Certifying the spin gap of divinyl ether in the Pariser–Parr–Pople model

The molecule is C₄H₆O, with the SMILES C=COC=C. Its five heavy atoms, numbered in that order, have one π orbital each, and the four bonds are 1–2–3–4–5. The Hamiltonian is H = −t Σ hᵢⱼ + Σ εᵢnᵢ + U Σ nᵢ↑nᵢ↓ + Σ Vᵢⱼ(nᵢ − zᵢ)(nⱼ − zⱼ), where hᵢⱼ = Σσ (c†ᵢσ cⱼσ + h.c.) hops along a bond. Here t = 2.4 eV and U = 11.13 eV. The site energy εᵢ is −12 eV on oxygen 3, and 0 elsewhere. The core charge zᵢ is 2 on atom 3, and 1 elsewhere. The geometry is idealized as flat, with bonds of 1.4 Å and 120° angles; 1–2–3–4 and 2–3–4–5 are trans. The last sum has each pair of atoms once. At r Å apart, Vᵢⱼ is the Mataga–Nishimoto form U/(1 + Ur/14.4) rounded to 0.01 eV, which at the shortest distances gives 5.35 eV at 1.40 Å, 3.87 eV at 2.425 Å and 2.88 eV at 3.70 Å.

For six π electrons in this finite lattice model, E(S) is the lowest energy with total spin S. Which spin lies lowest, and by how much?

Bounds are rounded outwards (lower ones down, upper ones up). Gaps and percentages come from the rounded numbers.

The Hückel levels are −12.923, −2.400, −1.897, 2.400 and 2.820 eV, so six free electrons close a shell below a gap of 4.297 eV. Atom by atom, the frontier orbitals are (0.54, 0.43, −0.20, 0.43, 0.54) at −1.897 eV and (0.50, −0.50, 0, 0.50, −0.50) at 2.400 eV.

S | multiplets | free electrons | E(S) ≤ (numerical eigenvector)
0 | 50 | −34.44 | −19.715
1 | 45 | −30.14 | −17.256
2 | 5 | −24.92 | −14.390

The trial states suggest Δ = E(1) − E(0) ≈ 2.459 eV, but a positive lower bound on Δ needs a lower bound on E(1) above −19.715 eV. We minimize ⟨H⟩ over moments for which ⟨A†B⟩ is a positive semidefinite matrix, and verify the dual solution in interval arithmetic. The sector enters as ⟨A†Z⟩ = 0 for Z = Σnᵢ − 6 and the total Sᶻ − S and S⁺, which annihilate a multiplet's top state. Operators that lead to an impossible sector are set to annihilate the state. Moments are averaged over the symmetry (1↔5, 2↔4). Rung 0 draws A and B from 1, cᵢσ, nᵢ, nᵢ↑nᵢ↓, cᵢ↑cᵢ↓ and the spins Sᵢ, and each later rung adds a family, all together with adjoints, spin-rotated images and i ↔ j.

rung | added | moments | seconds | E(0) ≥ | E(1) ≥ | Δ ≥ | Δ ≤
0 | – | 46 and 81 | 0.2 | −23.792 | −20.001 | −0.286 | 6.536
1 | nᵢ↓cᵢ↑ on the 5 atoms | 62 and 113 | 0.2 | −20.172 | −18.212 | 1.503 | 2.916
2 | c†c and cc on all 10 pairs (the D, Q and G conditions) | 144 and 319 | 1.1 | −19.726 | −17.257 | 2.458 | 2.470

Rung 1 is the first to prove Δ > 0, and the last bracket is 0.49% as wide as the expected gap. For the other spins, a certified diagonalization gives E(2) ≥ −14.391 eV. So the ground state is a singlet, and these bounds put every other spin at least 2.458 eV higher. Here the sectors are small enough for verified Cholesky factorizations of H − E. With the numerical eigenvectors they give −19.7156 ≤ E(0) ≤ −19.7155 eV and −17.2569 ≤ E(1) ≤ −17.2568 eV, so 2.4586 ≤ Δ ≤ 2.4588 eV. The differences of each rung's two lower bounds, 1.960 and 2.469 eV from rung 1 on, are only estimates. At rung 2, a rotation-invariant mixture with only ⟨S²⟩ ≥ 2 has 144 moments and gives E(1) ≥ −18.143 eV, a loss of 0.886 eV. Keeping Sᶻ = 1 but dropping the condition on S⁺ gives −17.257 eV, with no loss at these digits.

Some uncertified moments at rung 2, beside the symmetry-averaged trial states', are:

moment | S = 0, optimum | S = 0, trial | S = 1, optimum | S = 1, trial
⟨Sᶻ₁⟩ | 0.000 | 0.000 | 0.288 | 0.288
⟨Sᶻ₂⟩ | 0.000 | 0.000 | 0.190 | 0.189
⟨Sᶻ₃⟩ | 0.000 | 0.000 | 0.045 | 0.045
⟨h₁₂⟩ | 1.650 | 1.653 | 0.852 | 0.852
⟨h₂₃⟩ | 0.569 | 0.562 | 0.682 | 0.682
electrons per orbital at −2.400 | 1.874 | 1.874 | 1.638 | 1.638
electrons per orbital at −1.897 | 1.854 | 1.855 | 1.247 | 1.246
electrons per orbital at 2.400 | 0.153 | 0.151 | 0.771 | 0.771
electrons per orbital at 2.820 | 0.145 | 0.145 | 0.383 | 0.383